A particle in a convex octagon

The vertices are A(6, 0), B(9, 0), C(10, 4), D(9, 5), E(7, 6), F(2, 7), G(0, 5) and H(0, 1). Bound the lowest eigenvalue λ of the continuum −∇² with hard walls.

Bounds are rounded outwards (lower ones down, upper ones up), and mean energies are rounded up. Gaps and errors come from the printed bounds.

Each side has a linear function d that vanishes on it, and a point's distance from it is d/|∇d|.

side | function | length | value at (5, 3) | length/distance
AB | d₁ = y | 3 | 3 | 1
BC | d₂ = y + 36 − 4x | √17 | 19 | 17/19
CD | d₃ = 14 − x − y | √2 | 6 | 1/3
DE | d₄ = 19 − x − 2y | √5 | 8 | 5/8
EF | d₅ = 37 − x − 5y | √26 | 17 | 26/17
FG | d₆ = x + 5 − y | 2√2 | 7 | 4/7
GH | d₇ = x | 4 | 5 | 4/5
HA | d₈ = x + 6y − 6 | √37 | 17 | 37/17

The area is S = 55, the perimeter P = 28.784, and the last column adds up to Q = 7.9304. As 6d₅ + d₇ + 5d₈ = 192, the inradius is R ≤ 192/(6√26 + 1 + 5√37) ≤ 3.097. With j = 2.4048255… the first zero of J₀, the classical inequalities for convex regions give:

name | inequality | bound
Hersch | λ ≥ (π/2R)² | 0.2572
Makai | λ ≥ (πP/4S)² | 0.1689
Faber–Krahn | λ ≥ πj²/S | 0.3303
Pólya–Szegő | λ ≤ j²Q/2S | 0.4170
Pólya | λ ≤ (πP/2S)² | 0.6758

Next, |∇ψ|² = (1/10)(∂xψ + 3∂yψ)² + (1/10)(3∂xψ − ∂yψ)². The longest chords in these directions are 2×(1, 3) (between H and F) and (41/13)×(3, −1) (between G and (123/13, 24/13)). On a chord t×v, the squared derivative along v costs at least π²/t², so λ ≥ π²(1/40 + 169/16810) ≥ 0.3459.

Barta's bound is the infimum of −∇²φ/φ for a positive φ. With φ = d₁^0.1 d₂^0.9 d₃^0.1 d₄^0.1 d₅^0.9 d₆^0.2 d₇^0.8 d₈^0.9 that ratio is

0.09/d₁² + 1.53/d₂² + 0.18/d₃² + 0.45/d₄² + 2.34/d₅² + 0.32/d₆² + 0.16/d₇² + 3.33/d₈² − 0.18/(d₁d₂) + 0.02/(d₁d₃) + 0.04/(d₁d₄) + 0.9/(d₁d₅) + 0.04/(d₁d₆) − 1.08/(d₁d₈) − 0.54/(d₂d₃) − 0.36/(d₂d₄) + 1.62/(d₂d₅) + 1.8/(d₂d₆) + 5.76/(d₂d₇) − 3.24/(d₂d₈) − 0.06/(d₃d₄) − 1.08/(d₃d₅) + 0.16/(d₃d₇) + 1.26/(d₃d₈) − 1.98/(d₄d₅) − 0.04/(d₄d₆) + 0.16/(d₄d₇) + 2.34/(d₄d₈) − 1.44/(d₅d₆) + 1.44/(d₅d₇) + 50.22/(d₅d₈) − 0.32/(d₆d₇) + 1.8/(d₆d₈) − 1.44/(d₇d₈).

Exact Bernstein coefficients on 16 triangles show it to be at least 0.295. At (4.7, 3.3), where d = (3.3, 20.5, 6, 7.7, 15.8, 6.4, 4.7, 18.5), it is 0.2964. This bound is below Faber–Krahn's.

Crouzeix–Raviart elements prove λ₂ ≥ 0.714, so Temple's bound is mean − variance/(0.714 − mean). The trial states are d₁d₂d₃d₄d₅d₆d₇d₈ times a polynomial. The mean energy and variance below belong to the polynomial that is best for Temple, and Rayleigh's upper bound has its own.

degree | terms | mean | variance | Temple | Rayleigh | gap/Rayleigh | time
0 | 1 | 0.4629 | 0.216 | no bound | 0.4629 | – | 7 ms
1 | 3 | 0.4571 | 0.177 | no bound | 0.4454 | – | 10 ms
2 | 6 | 0.4309 | 0.143 | no bound | 0.4048 | – | 10 ms
4 | 15 | 0.4406 | 0.10103 | 0.0710 | 0.3896 | 82% | 20 ms
6 | 28 | 0.4606 | 0.06947 | 0.1864 | 0.3841 | 51% | 30 ms
8 | 45 | 0.4714 | 0.05482 | 0.2454 | 0.3817 | 36% | 50 ms

Lehmann–Goerisch with 1031 quintic finite-element functions gives 0.3793453 ≤ λ ≤ 0.3793458. Measured from the latter, Temple's error at degree 8 is about 57 times Rayleigh's. At A, with 170.5°, ψ grows as r^1.06, but these polynomials as r².